A ring of 18 squares around 2/5 of a flux quantum

· · · A · ·
B C D E F ·
G ○ ○ ○ H I
J K L ○ M N
· O P Q R ·

A flux f = 2/5 threads the hole ○, and the lettered unit squares are field-free, with Neumann walls. Bound the lowest eigenvalue λ₁ of the continuum magnetic Laplacian.

Bounds, including those on the difference between two levels, are rounded outwards (lower ones down, upper ones up). Gaps and that difference come from the printed bounds.

For an upper bound, let ψ have constant modulus, and let its phase change only across the strips from the hole to the outside: C, D, G and Q of length 1; AE, HI, KO, LP and MN of length 2; JKL of length 3. They cross at right angles in K and L, and add like resistors, to Σ1/length = 41/6, so λ₁ ≤ (4π/5)²/(18×41/6) ≤ 0.0514.

From below, split ψ into its means on the squares and a remainder, which costs at least π². That gives 1/λ₁ ≤ 1/a + 1/π², where a is the lowest level of the squares' graph Laplacian, with the phase 4π/5 on PQ. Less 0.0268, that matrix has these Gaussian pivots:

square | neighbours | diagonal | pivot
A | E | 0.9732 | 0.973
B | C G | 1.9732 | 1.973
C | B D | 1.9732 | 1.466
D | C E | 1.9732 | 1.291
E | A D F | 2.9732 | 1.171
F | E H | 1.9732 | 1.119
G | B J | 1.9732 | 1.091
H | F I M | 2.9732 | 2.042
I | H N | 1.9732 | 1.483
J | G K | 1.9732 | 1.034
K | J L O | 2.9732 | 2.006
L | K P | 1.9732 | 1.475
M | H N R | 2.9732 | 2.298
N | I M | 1.9732 | 0.509
O | K P | 1.9732 | 1.289
P | L O Q | 2.9732 | 0.883
Q | P R | 1.9732 | 0.841
R | M Q | 1.9732 | 0.0014

All 18 are positive, so a > 0.0268 and λ₁ ≥ 0.0267. On Crouzeix–Raviart triangles of diameter h:

h | edges | Liu's bound | linear Ritz | gap/Ritz | time
1 | 124 | 0.0300 | 0.0380 | 21% | 20 ms
1/2 | 464 | 0.0319 | 0.0352 | 9.4% | 40 ms
1/4 | 1792 | 0.0328 | 0.0342 | 4.1% | 80 ms
1/8 | 7040 | 0.03322 | 0.03374 | 1.5% | 0.3 s

Given Liu's bound on a higher level, Lehmann–Goerisch with quartic elements encloses two.

f | graph bound | given | λ₁ | λ₂ | strips' bound
1/16 | 0.000670 | λ₃ ≥ 0.25 | 0.0008365 to 0.0008366 | 0.1722 to 0.1723 | π²/7872 ≤ 0.00126
1/8 | 0.00267 | λ₃ ≥ 0.269 | 0.003342 to 0.003343 | 0.1556 to 0.1558 | π²/1968 ≤ 0.00502
1/4 | 0.0105 | λ₃ ≥ 0.319 | 0.01330 to 0.01332 | 0.1182 to 0.1183 | π²/492 ≤ 0.0201
3/8 | 0.0236 | λ₃ ≥ 0.368 | 0.02957 to 0.02958 | 0.08404 to 0.08406 | 3π²/656 ≤ 0.0452
2/5 | 0.0267 | λ₃ ≥ 0.377 | 0.03347 to 0.03348 | 0.07795 to 0.07797 | 16π²/3075 ≤ 0.0514
7/16 | 0.0315 | λ₃ ≥ 0.388 | 0.03949 to 0.03950 | 0.06955 to 0.06956 | 49π²/7872 ≤ 0.0615
1/2 | 0.0374 | λ₃ ≥ 0.395 | 0.04649 to 0.04650 | 0.06102 to 0.06103 | π²/123 ≤ 0.0803

At f = 1/2 they avoid crossing by 0.0145 to 0.0146, and the lower quartic state has these probabilities, in percent and uncertified:

  ·   ·   · 4.6   ·   ·
0.1 0.3 1.9 4.5 6.8   ·
0.9   ○   ○   ○ 8.6 9.4
2.7 4.6 6.1   ○ 9.5 9.9
  · 5.6 6.8 8.3 9.4   ·